The dipole moment μ_y of nitrosyl chloride from density matrices under an energy cap

Nitrosyl chloride, ClNO, lies in the yz plane, with z pointing from N to O and Cl on the +y side. It has Cl–N = 2.00 Å, N–O = 1.14 Å and ∠ClNO = 114°. Ĥ is the Coulomb Hamiltonian of 10 electrons (22 more are frozen) in 8 orbitals: 11a′² 2a″² 3a″² 12a′² 13a′² of Hartree–Fock (RHF) in cc-pVDZ, and the 3 virtual combinations closest to the STO-3G space. Its rounded integrals define a finite-basis problem, not the continuum one. Energies are in mEh, with totals counted from E(RHF) = −588.713 Eh. The Fock levels are 11a′ −766 (50% on N), 2a″ −729 (58% on O), 3a″ −451, 12a′ −451, 13a′ −426 (57% on Cl), 4a″ 85 (59% on N), 14a′ 109 (53% on N) and 15a′ 775 (54% on N). Percentages are uncertified weights of orbitals on atoms and, below, of vectors in excitations i → a of the RHF determinant (only the largest are listed).

ψ is the lowest of 606 ¹A′ states (in Cs), and A is the dipole moment μ_y, Σqy over all charges q, about the centre of nuclear charge (in D). Operators are projected on these states. Enclose ⟨A⟩ in ψ by semidefinite programs over the 583 elements of the one- and two-electron density matrices, given the electron number N, the spin S and an upper bound U on the energy. Bounds are rounded outwards. Widths are taken from the printed bounds; other table entries, intermediate steps and diagnostics use unrounded values.

The one-electron matrix of A has the rounded eigenvalues −4.21, −4.05, −3.83, 3.35, 4.4, 4.65, 4.66, 5.4, and the frozen electrons add −1.29. Filling the unrounded ones from either end with 5 pairs gives A₋ = −10 ≤ A ≤ A₊ = 43.7. Shell by shell, RHF gives −1.291 (frozen electrons) + 2×2.940 (11a′) + 2×4.561 (2a″) − 2×3.793 (3a″) − 2×3.808 (12a′) − 2×0.239 (13a′) ≈ −1.97. Every state has ⟨O†O⟩ ≥ 0 for O ~ aa (D), a†a† (Q) and a†a (G), and ⟨O†O + OO†⟩ ≥ 0 for aaa (T1) and a†aa (T2). For O ~ a†a that keep its spin and spatial symmetry, the eigenstate ψ also obeys 13 Brillouin equations ⟨[Ĥ, O]⟩ = 0 (B) and, being the lowest, stability, ⟨[O†, [Ĥ, O]]⟩ ≥ 0 (St). So ⟨A⟩ lies between the extremes of A over all density matrices that pass these tests and have ⟨Ĥ⟩ ≤ U; no gap is needed. With U = −94.29, from full CI, verified dual solutions give these intervals, whose widths are in units of 0.649, the distance from RHF's −1.968 to the uncertified true −1.319:
conditions | largest block | seconds | energy ≥ | ⟨A⟩ | width
D and occupations ≤ 2 | 21 | 1.0 | −5477 | [−10.0, 27.7] | 58
DQ | 21 | 1.5 | −325 | [−7.2, 10.4] | 27
DQG | 34 | 3.9 | −99.9 | [−2.4, −0.1] | 3.5
DQG + B | 34 | 3.6 | −99.9 | [−1.67, −0.78] | 1.4
DQG + T1 + T2 | 260 | 150 | −94.54 | [−1.55, −1.08] | 0.72
DQG + T1 + T2 + B | 260 | 130 | −94.54 | [−1.40, −1.23] | 0.26

B removes 61% of the DQG width. It cannot raise the energy bound, since the relaxed set is closed under orbital rotations. T1 and T2 take the distance from that bound to U from 5.61 to 0.25, for which a square-root law predicts a width of 2.3×√(0.25/5.61) ≈ 0.49; it is 0.47. Keeping occupations between 0 and 2, DQG + B gives [−1.9, −0.6] without D, [−2.0, 0.2] without Q and [−5.0, 9.6] without G.

On states of this N and S, with the squares O†O sorted by O's spin, the DQG certificates read, with rounded multipliers, A + 2.4 ⪰ 0.102(U − Ĥ) + squares, whose mean in ψ includes 68% from singlet G, 9.4% from triplet G and 9.3% from singlet Q; and −0.1 − A ⪰ 0.0976(U − Ĥ) + squares, whose mean in ψ includes 74% from singlet G, 8.5% from singlet Q and 7.4% from triplet G. DQG's extreme one-electron density matrices (uncertified) differ most in:
element | of A | at the minimum | in ψ | at the maximum
13a′–14a′ | 3.68 | −0.086 | 0.029 | 0.130
3a″–4a″ | 1.17 | 0.006 | 0.033 | 0.086
14a′ | 1.55 | 0.077 | 0.091 | 0.124
13a′ | −0.24 | 1.926 | 1.916 | 1.882
The minimum has |⟨[Ĥ, O]⟩| = 130 for the rotation of 13a′ into 14a′, and a violated doublet T2 condition, led by a†(14a′) a(14a′) a(13a′). The maximum has |⟨[Ĥ, O]⟩| = 140 for the rotation of 13a′ into 14a′, and a violated doublet T2 condition, led by a†(14a′) a(14a′) a(13a′).

Looser caps give these intervals, beside the extremes over genuine states under the same cap:
cap U | all ¹A′ states (uncertified) | DQG | DQG + B | DQG + B + St
none | – | [−10.0, 43.7] | [−8.1, 43.6] | [−5.7, 20.7]
0 (RHF) | [−5.9, 3.1] | [−6.0, 3.4] | [−3.0, 1.5] | [−2.9, 1.5]
−88.3 (CISD) | [−2.5, −0.2] | [−2.9, 0.4] | [−1.9, −0.5] | [−1.9, −0.5]
−94.29 (full CI) | [−1.347, −1.290] | [−2.4, −0.1] | [−1.67, −0.78] | [−1.67, −0.78]

Under the RHF and CISD caps, DQG + B gives a narrower interval than perfect knowledge of which density matrices belong to states would. With no cap, B and St leave 49% of DQG's interval, and B alone 96%. The RHF value, −1.968, is first excluded by DQG + B, and DQG + T1 + T2 + B proves that correlation in this space raises ⟨A⟩ by 0.56 to 0.74 D. ⟨A⟩ is negative, as DQG is the first to prove.